Weighted clusters for the spin-1/2 XY model on the columnar dimer square lattice, J = (0.4, −1, 0.5), Δ = 0

Spins 1/2 sit on the infinite columnar dimer square lattice. Its 2D cell has two sites (A1, A2), and A2(−1,0) is A2 shifted by (−1,0) cells. Each cell's four bonds form three symmetry classes:
class 1, J₁ = 0.4: A1–A2 (making dimers)
class 2, J₂ = −1: A1–A2(−1,0) (making dimers)
class 3, J₃ = 0.5: A1–A1(0,1), A2–A2(0,1) (making chains)
H = Σ J (SˣᵢSˣⱼ + SʸᵢSʸⱼ + Δ SᶻᵢSᶻⱼ) counts each bond once, with Δ = 0 and ħ = 1. Bound the ground-state energy per site, e.

Bounds are rounded outwards (lower ones down, upper ones up). Unless stated otherwise, gaps and percentages come from the printed numbers.

Let t₁, t₂, t₃ be the means of ⟨SˣSˣ + SʸSʸ⟩ over each class and z₁, z₂, z₃ those of ⟨SᶻSᶻ⟩ over each class. Then e = 0.2 t₁ − 0.5 t₂ + 0.5 t₃. One bond splits by its total Sᶻ, with levels −0.2, 0.2, 0 in class 1; −0.5, 0.5, 0 in class 2; −0.25, 0.25, 0 in class 3. Term by term, e ≥ −(1/2) × 0.2 − (1/2) × 0.5 − 0.25 = −0.6000.

Any state bounds e from above. These repeat a unit along the given cell vectors, perhaps with commuting or disjoint gates on top, so that interval arithmetic can evaluate them on the infinite lattice.
optimized unit | repeated by | e ≤
four unentangled spins | (1,1) (0,2) | −0.3 + 10⁻⁶
four spins with 8 commuting gates exp(−iθSᶻSᶻ), one a bond, in local axes | (1,1) (0,2) | −0.3313
one 16-site cluster | (2,0) (0,4) | −0.3328
one 16-site cluster joined by four 4-site gates | (2,−2) (1,3) | −0.3361

For Anderson's cluster bound, spread one cell's total couplings, 0.4 for t₁, −1 for t₂, 1 for t₃, 0 for z₁, 0 for z₂ and 0 for z₃, over the matching terms in a cluster, to make an operator W. Averaged over its symmetry copies, ⟨W⟩ = 2e in the ground state, so e ≥ λ/2 for its lowest eigenvalue λ. The weights can be tuned, and other terms added with weights that cancel over equivalent places, since neither changes that average. These are five of 38 clusters tried with tuned weights, each the best trade-off of bound and simplicity in its size range, except IV, picked as a weaker contrast:
I, A1 with its four neighbours and two further sites: A1, A2(−1,0), A2, A1(0,1), A1(0,−1), A2(−1,1), A2(−1,−1)
II, A1 with its four neighbours and four further sites: A1, A2(−1,0), A2, A1(−1,0), A1(1,0), A1(0,1), A1(0,−1), A2(−1,1), A2(−1,−1)
III, a square with its eight neighbours: A1, A1(0,1), A2(−1,1), A2(−1,0), A1(0,−1), A1(0,2), A2(−1,−1), A2(−1,2), A2, A1(−1,0), A2(0,1), A1(−1,1)
IV, a class-1 bond with its six neighbours and four further sites: A1, A2, A1(1,0), A2(−1,0), A1(0,1), A1(0,−1), A2(0,1), A2(0,−1), A1(1,1), A1(1,−1), A2(−1,1), A2(−1,−1)
V, a class-3 bond with its six neighbours and six further sites: A1, A1(0,1), A2(−1,0), A2(−1,1), A2, A2(0,1), A1(0,−1), A1(0,2), A2(−1,−1), A2(−1,2), A1(−1,0), A1(−1,1), A1(1,0), A1(1,1)

The table has certified lower bounds on e, with the number of free weights in brackets. The gap is from a row's best bound to the best trial state's energy, relative to that energy's magnitude, 0.3361.
cluster | sites | bonds by class | equal weights | tuned weights | added pair terms | added four-site terms | gap | seconds
I | 7 | 1+3+4 | −0.3755 | −0.3627 (4) | −0.3614 (8) | −0.3614 (41) | 7.5% | 0.5
II | 9 | 2+4+4 | −0.3724 | −0.3559 (8) | −0.3550 (22) | not run | 5.6% | 0.7
III | 12 | 4+4+8 | −0.3785 | −0.3517 (6) | −0.3505 (12) | not run | 4.3% | 2
IV | 12 | 3+6+8 | −0.3601 | −0.3531 (6) | −0.3516 (16) | not run | 4.6% | 2
V | 14 | 4+6+9 | −0.3680 | −0.3491 (18) | −0.3472 (58) | not run | 3.3% | 54
On V, tuned weights close 59% of the gap from −0.3680 and added pair terms 6.0%.

Number the sites of III from 1 to 12. Each row's terms share its weight evenly.
for | terms | equal weight | mean in a ground state of that W | tuned weight
t₁ | 1–9, 2–11, 3–12, 4–10 | 0.4 | −0.212 | 0.4
t₂ | 1–4, 2–3 | −0.5 | 0.361 | −1.07
t₂ | 5–7, 6–8 | −0.5 | 0.439 | 0.07
t₃ | 1–2, 3–4 | 0.25 | −0.236 | 0.57
t₃ | 1–5, 2–6, 3–8, 4–7 | 0.5 | −0.213 | 0.49
t₃ | 9–11, 10–12 | 0.25 | −0.425 | −0.06
z₁ | 1–9, 2–11, 3–12, 4–10 | 0 | −0.032 | 0
z₂ | 1–4, 2–3 | 0 | −0.118 | −0.2
z₂ | 5–7, 6–8 | 0 | −0.191 | 0.2
z₃ | 1–2, 3–4 | 0 | −0.036 | −0.1
z₃ | 1–5, 2–6, 3–8, 4–7 | 0 | −0.036 | 0.04
z₃ | 9–11, 10–12 | 0 | −0.177 | 0.06
Equal weights let t₃ be −0.425 on 9–11 but −0.213 on the equivalent 1–5. Tuning gives these two terms the weights −0.030 and 0.12, and both means become −0.254 in a mixture of the tuned W's lowest states. For total Sᶻ = 0, 1, 2, 3, 4, W's lowest levels are −0.7033, −0.6964, −0.6746, −0.6302, −0.5571, and no other sector goes below the least of them. With these rounded weights, interval Cholesky factorization proves W ≥ −0.7034, so e ≥ −0.3517.

That optimum still tells apart operators that the lattice makes equivalent. Added terms equalize the sets (a) and (b) in turn, each the best of up to four tried, using two of the six further free weights.
set | added terms | mean just before its turn | weight
(a) | SˣSˣ + SʸSʸ on 1–11, 2–9, 3–10, 4–12 | 0.219 | −0.06
(a) | SˣSˣ + SʸSʸ on 5–9, 6–11, 7–10, 8–12 | 0.264 | 0.06
(b) | SˣSˣ + SʸSʸ on 1–12, 2–10, 3–9, 4–11 | 0.224 | −0.05
(b) | SˣSˣ + SʸSʸ on 5–10, 6–12, 7–9, 8–11 | 0.248 | 0.05
The twelve earlier weights are now 0.4, −1.07, 0.07, 0.52, 0.55, −0.07, 0, −0.15, 0.15, −0.02, −0.04, 0.06. With this rounding, W ≥ −0.7010, so e ≥ −0.3505, a gain of 0.0012. With unrounded weights, the two steps bring 68% and 32% of the gain.

The best lower bound is the table's entry for V with added pair terms, whose certificate isn't printed. So −0.3472 ≤ e ≤ −0.3361, which is 0.0361 to 0.0472 below the unentangled state's −0.3. Quantum Monte Carlo on 960 sites at temperature 1/40 gives an uncertified −0.3387 ± 0.0001, 77% of the way from the lower bound to the upper.
uncertified mean | optimum of cluster V | best trial state | difference × coefficient in e
t₁ | −0.2372 | −0.2204 | 0.0034
t₂ | 0.3415 | 0.3357 | 0.0029
t₃ | −0.2579 | −0.2483 | 0.0048
z₁ | −0.0257 | −0.0219 | 0.0000
z₂ | −0.0971 | −0.0919 | 0.0000
z₃ | −0.0368 | −0.0313 | 0.0000
The last column adds up to 0.0111, which is cluster V's gap.

Retuning cluster III, without added terms, at other values of Δ gives these bounds, beside some of its uncertified means:
Δ | e ≥ | z₁ | z₂ | z₃
−0.6 | −0.3858 | 0.0001 | −0.18 | 0.001
−0.4 | −0.3703 | −0.01 | −0.15 | −0.01
−0.2 | −0.3590 | −0.02 | −0.13 | −0.03
0.2 | −0.3479 | −0.04 | −0.08 | −0.05
0.4 | −0.3477 | −0.04 | −0.06 | −0.06
0.8 | −0.3596 | −0.07 | 0.01 | −0.09
Used as a trial state at another Δ, the original ground state has energy e + (0.2 z₁ − 0.5 z₂ + 0.5 z₃)(Δ), which can't be below that row's bound. Since e ≤ −0.3361, Δ = 0.4 gives 0.2 z₁ − 0.5 z₂ + 0.5 z₃ ≥ (−0.3477 + 0.3361)/0.4 ≥ −0.029 and Δ = −0.6 gives 0.2 z₁ − 0.5 z₂ + 0.5 z₃ ≤ (−0.3858 + 0.3361)/(−0.6) ≤ 0.083.